Slowest relaxation of a stirred mixture of 4 species

N particles react by
2A ⇌ 2B, k = 3 forward, 12 back
A + B ⇌ 2B, k = 3 forward, 6 back
A + C ⇌ B + C, k = 3 forward, 6 back
A + D ⇌ B + D, k = 2 forward, 4 back
A + D ⇌ 2C, k = 1 forward, 2 back
B + D ⇌ 2C, k = 3 forward, 3 back
at rates k·nn′/N, or k·n(n − 1)/N for like reactants. Bound the master equation's least nonzero decay rate Δ, over all compositions, as N → ∞.

All bounds are rounded outwards (lower ones down, upper ones up). The percentage width comes from the printed bounds.

Write dp/dt = −Hp/N. Detailed balance holds at A:B:C:D = 2:1:1:1, so H is similar to a sum of positive terms hᵢⱼ, one for each pair of particles. It conserves n(C) + 2n(D). Two particles: H = [[6,0,−24], [0,3,−12], [−6,−3,36]] on AA,AB,BB; H = [[3,−6], [−3,6]] on AC,BC; H = [[3,−4,−4], [−2,7,−6], [−1,−3,10]] on AD,BD,CC; and H = 0 on any other pair. So a pair term has norm at most 41.054.

Upper bounds. The fractions obey a′ = −6a² − 3ab − 3ac − 3ad + 30b² + 6bc + 4bd + 2c², b′ = 6a² + 3ab + 3ac + 2ad − 30b² − 6bc − 7bd + 3c², c′ = 2ad + 6bd − 10c², d′ = −ad − 3bd + 5c². Near an equilibrium, linear observables are eigenfunctions up to an error of order 1/√N, so each nonzero eigenvalue x of the linearized dynamics is at least Δ. Among the species present, its matrix is minus the Jacobian. For absent species it is instead minus the rate matrix of one such particle in that background, which counts as lost when a reaction leaves two of them. A search for equilibria with low x gave these examples. By composition A:B:C:D,
0:0:0:1 has [[3,−4,0,0], [−2,7,0,0], [0,0,0,0], [0,0,0,0]], x²(x² − 10x + 13) = 0, so Δ ≤ 5 − 2√3 ≤ 1.53590.
2:1:0:0 has [[27,−54,0,0], [−27,54,0,0], [0,0,0,0], [0,0,0,5]]/3, x²(3x − 5)(x − 27) = 0, so Δ ≤ 5/3.
72:36:6:1 has [[993,−1984,−24,72], [−992,1987,−36,108], [−2,−6,120,−360], [1,3,−60,180]]/115, x²(13225x² − 377200x + 898303) = 0, so Δ ≤ 2.623.
2:1:1:1 has [[33,−64,−4,2], [−32,67,−6,3], [−2,−6,20,−10], [1,3,−10,5]]/5, x²(25x² − 625x + 2608) = 0, so Δ ≤ 5.294.
2:1:2:4 has [[45,−82,−8,2], [−41,94,−12,3], [−8,−24,40,−10], [4,12,−20,5]]/9, x²(81x² − 1656x + 6727) = 0, so Δ ≤ (92 − 3√193)/9 ≤ 5.592.

Lower bounds. H² sums products of pair terms that coincide (≥ 0), share one particle (T) or are disjoint (R ≥ 0). If T + tR ≥ κH for n particles and some fixed t, averaging over the n-subsets of N particles gives T + tR(n − 3)/(N − 3) ≥ κH(N − 2)/(n − 2). For large N the left side is at most H², so Δ ≥ κ/(n − 2). For n = 3, κ is the least generalized eigenvalue away from the zero mode. On the classes of connected states on which H acts:
AAA,AAB,ABB,BBB: H = [[18,0,−24,0], [0,12,−12,−72], [−18,−6,42,−36], [0,−6,−6,108]], T = [[216,0,−432,864], [0,378,108,−5184], [−324,54,918,−3564], [108,−432,−594,7884]], 4κ³ − 387κ² + 7209κ − 32076 = 0, κ = 6.679
AAC,ABC,BBC: H = [[12,−6,−24], [−6,12,−24], [−6,−6,48]], T = [[90,−18,−288], [−18,198,−720], [−72,−180,1008]], κ² − 30κ + 162 = 0, κ = 15 − 3√7
AAD,ABD,ACC,BBD,BCC: H = [[12,−4,−4,−24,0], [−4,13,−6,−20,−4], [−2,−3,16,0,−12], [−6,−5,0,50,−6], [0,−1,−6,−6,22]], T = [[90,−12,−60,−400,208], [−12,166,−40,−616,80], [−30,−20,178,180,−336], [−100,−154,90,1154,−318], [52,20,−168,−318,366]], κ = 0.5673
ACD,BCD,CCC: H = [[6,−10,−12], [−5,13,−18], [−1,−3,30]], T = [[50,−72,−168], [−36,144,−432], [−14,−72,600]], 14κ² − 397κ + 2304 = 0, κ = 8.140
ADD,BDD,CCD: H = [[6,−8,−4], [−4,14,−6], [−2,−6,10]], T = [[34,−80,12], [−40,114,−34], [6,−34,22]], κ² − 10κ + 13 = 0, κ = 5 − 2√3
So Δ ≥ 0.567.
For n = 4, t = 1, κ is the least generalized eigenvalue away from the zero mode. On the worst classes of connected states on which H acts:
AAAD,AABD,AACC,ABBD,ABCC,BBBD,BBCC: H = [[27,−4,−4,−24,0,0,0], [−6,25,−6,−20,−4,−72,0], [−3,−3,28,0,−12,0,−24], [−18,−10,0,59,−6,−48,−4], [0,−2,−12,−6,31,0,−36], [0,−6,0,−8,0,129,−6], [0,0,−6,−1,−9,−9,70]], T + R = [[594,−72,−168,−976,208,1440,192], [−108,920,−152,−556,−4,−7104,800], [−126,−76,692,228,−444,432,−912], [−732,−278,228,2800,−370,−6780,16], [156,−2,−444,−370,1144,756,−2640], [180,−592,72,−1130,126,12858,−1068], [36,100,−228,4,−660,−1602,3612]], κ = 2.421
AACD,ABCD,ACCC,BBCD,BCCC: H = [[18,−10,−12,−24,0], [−10,22,−18,−32,−12], [−2,−3,39,0,−18], [−6,−8,0,62,−18], [0,−1,−9,−6,48]], T + R = [[316,−162,−420,−592,768], [−162,684,−588,−1744,144], [−70,−98,1314,252,−1368], [−148,−436,378,2618,−1602], [64,12,−684,−534,2058]], κ = 15.23
AADD,ABDD,ACCD,BBDD,BCCD,CCCC: H = [[18,−8,−4,−24,0,0], [−8,23,−6,−28,−4,0], [−4,−6,19,0,−16,−24], [−6,−7,0,64,−6,0], [0,−2,−8,−12,29,−36], [0,0,−1,0,−3,60]], T + R = [[284,−152,−72,−736,240,96], [−152,596,−94,−1616,84,288], [−72,−94,368,456,−536,−1152], [−184,−404,114,2732,−436,216], [120,42,−268,−872,852,−2448], [4,12,−48,36,−204,3000]], κ = 3.460
ACDD,BCDD,CCCD: H = [[9,−14,−12], [−7,20,−18], [−2,−6,30]], T + R = [[134,−224,−132], [−112,402,−534], [−22,−178,666]], 41κ² − 1581κ + 14390 = 0, κ = 14.72
ADDD,BDDD,CCDD: H = [[9,−12,−4], [−6,21,−6], [−3,−9,10]], T + R = [[102,−240,24], [−120,342,−68], [18,−102,44]], κ² − 20κ + 52 = 0, κ = 10 − 4√3
So Δ ≥ 1.21.

Lower bounds on Δ as n grows. Knabe's version uses only the n-particle gap ε and the pair term's norm, and the other columns are κ/(n − 2):
n | largest matrix | gap ε of H ≥ | Knabe (ε − 41.054)/(n − 2) | t = 0 | t = 1 | t = 100 | seconds
3 | 5 | 10.87 | none | 0.567 | 0.567 | 0.567 | 0.04
4 | 7 | 13 | none | 1.13 | 1.21 | 1.34 | 0.06
5 | 9 | 14.75 | none | 1.28 | 1.40 | 1.493 | 0.07
7 | 15 | 18 | none | 1.42 | 1.5299 | 1.53589 | 0.1
10 | 26 | 22.7 | none | 1.507 | 1.53589 | 1.53589 | 0.2
15 | 51 | 30.44 | none | 1.53589 | 1.53589 | 1.53589 | 0.4
25 | 126 | 45.84 | 0.208 | 1.53589 | 1.53589 | 1.53589 | 2

So 1.53589 ≤ Δ ≤ 1.53590, a width of under 0.001% of the upper bound. A worst state (uncertified) at n = 25, t = 100 has mean composition 2:1:2:95%, against 0:0:0:100% for the best equilibrium above.